The mixture A₅BC in a one-dimensional trap, with Gaussian forces

Five bosons A of mass 1, one particle B of mass 3 and one particle C of mass 4 move in ℝ, each with p²/2m + ½mx² (ħ = ω = 1). A pair at distance r has V = 0.5 exp(−r²) for AA, V = −1.5 exp(−r²) for AB, V = 2 exp(−r²) for AC and V = 0.5 exp(−r²) for BC. E is the ground-state energy.

Bounds, including those on the pairs' levels, are rounded outwards (lower ones down, upper ones up); a tiny safety margin can shift even round values. The gap and percentages come from the printed numbers.

The total mass is 5 + 3 + 4 = 12. Post's identity makes H − 1/2 a sum of pair terms ½wp² + ½kr² + V, with k = mm′/12 and w = (m + m′)²/(12mm′). Bazley's projection certifies their levels.
pair | number | k | w | √(wk) | first order | level ≥
AA | 10 | 1/12 | 1/3 | 0.16667 | 0.0833 + 0.2887 | 0.2874
AB | 5 | 1/4 | 4/9 | 0.3333 | 0.1667 − 0.9820 | −0.9739
AC | 5 | 1/3 | 25/48 | 0.41667 | 0.2083 + 1.3333 | 0.9926
BC | 1 | 1 | 49/144 | 0.5833 | 0.2917 + 0.3974 | 0.6777
So E ≥ 0.5 + 10 × 0.2874 − 5 × 0.9739 + 5 × 0.9926 + 0.6777 = 4.1452.

The internal kinetic energy of A₅ can be reshared, since any normalized mix of pᵢ − P/N, pⱼ − P′/N′ and two species' relative momentum is conjugate to r, with P and P′ their total momenta. A share s from N bosons of total mass M gives like pairs w = 4s/M, and n unlike pairs √w = Σ√(s(N − 1)²/Mn) + √((M + M′)²/12MM′n). A gives 0.23 (was 5/12) to AA, 0.5 (was 1/4) to AB and 0.27 (was 1/3) to AC (0.33 s to optimize).
pair | w, rounded down | √(wk) | first order | level ≥
AA | 0.23 × 4/5 ≥ 0.18400 | 0.1238 | 0.0619 + 0.3171 | 0.2624
AB | [√(0.5 × 16/25) + √(16/225)]² ≥ 0.69281 | 0.4162 | 0.2081 − 0.9189 | −0.8646
AC | [√(0.27 × 16/25) + √(27/400)]² ≥ 0.45629 | 0.3900 | 0.1950 + 1.3577 | 0.9712
BC | 49/144 ≥ 0.34027 | 0.5833 | 0.2917 + 0.3974 | 0.6777
Now E ≥ 0.5 + 10 × 0.2624 − 5 × 0.8646 + 5 × 0.9712 + 0.6777 = 4.3347.

From above take exp(−½Σar²), with a = 0.039 for AA, 0.6 for AB, −0.0079 for AC and 0.58 for BC. A pair has ⟨r²⟩ = (1/2)R and ⟨exp(−r²)⟩ = (1 + R)^(−1/2), where R is its resistance in a network of conductances a. Modes within A have stiffness 5 × 0.039 + 1 × 0.6 − 1 × 0.0079 = 0.7871. Energies are rounded up.
pair | R | (1/4)a(1/m + 1/m′) | (1/4)kR | ⟨V⟩ | all such pairs
AA | 2/0.7871 ≈ 2.541 | 0.0195 | 0.0530 | 0.2658 | 3.3830
AB | (4/5)/0.7871 + 1/2.958 ≈ 1.3545 | 0.2000 | 0.0847 | −0.9775 | −3.4640
AC | (4/5)/0.7871 + 1/0.4465 ≈ 3.256 | −0.0024 | 0.2714 | 0.9695 | 6.1925
BC | 1/0.5400 ≈ 1.852 | 0.0846 | 0.4630 | 0.2961 | 0.8437
With the centre of mass, E ≤ 7.4552.

So 4.3347 ≤ E ≤ 7.4552. The gap 3.1205 is 25% of the trial state's Σ|⟨V⟩| = 12.7, and resharing closed 6% of Post's. Gaussians of the unrounded widths overshoot the reshared levels by totals of 0.7450 for AA, 0.4984 for AB, 1.5237 for AC and 0.1273 for BC, leaving 0.2261 for the trial state's extra kinetic energy and rounding. Repulsion wins, as E is above the free 3.5.

Changing only AB gives:
V for AB | A's share to AB | Post | reshared | upper
1.5 exp(−r²) | 0.28 | 12.816 | 12.844 | 15.503
−0.75 exp(−r²) | 0.37 | 7.141 | 7.203 | 9.788
−3 exp(−r²) | 0.63 | −2.217 | −1.696 | 2.188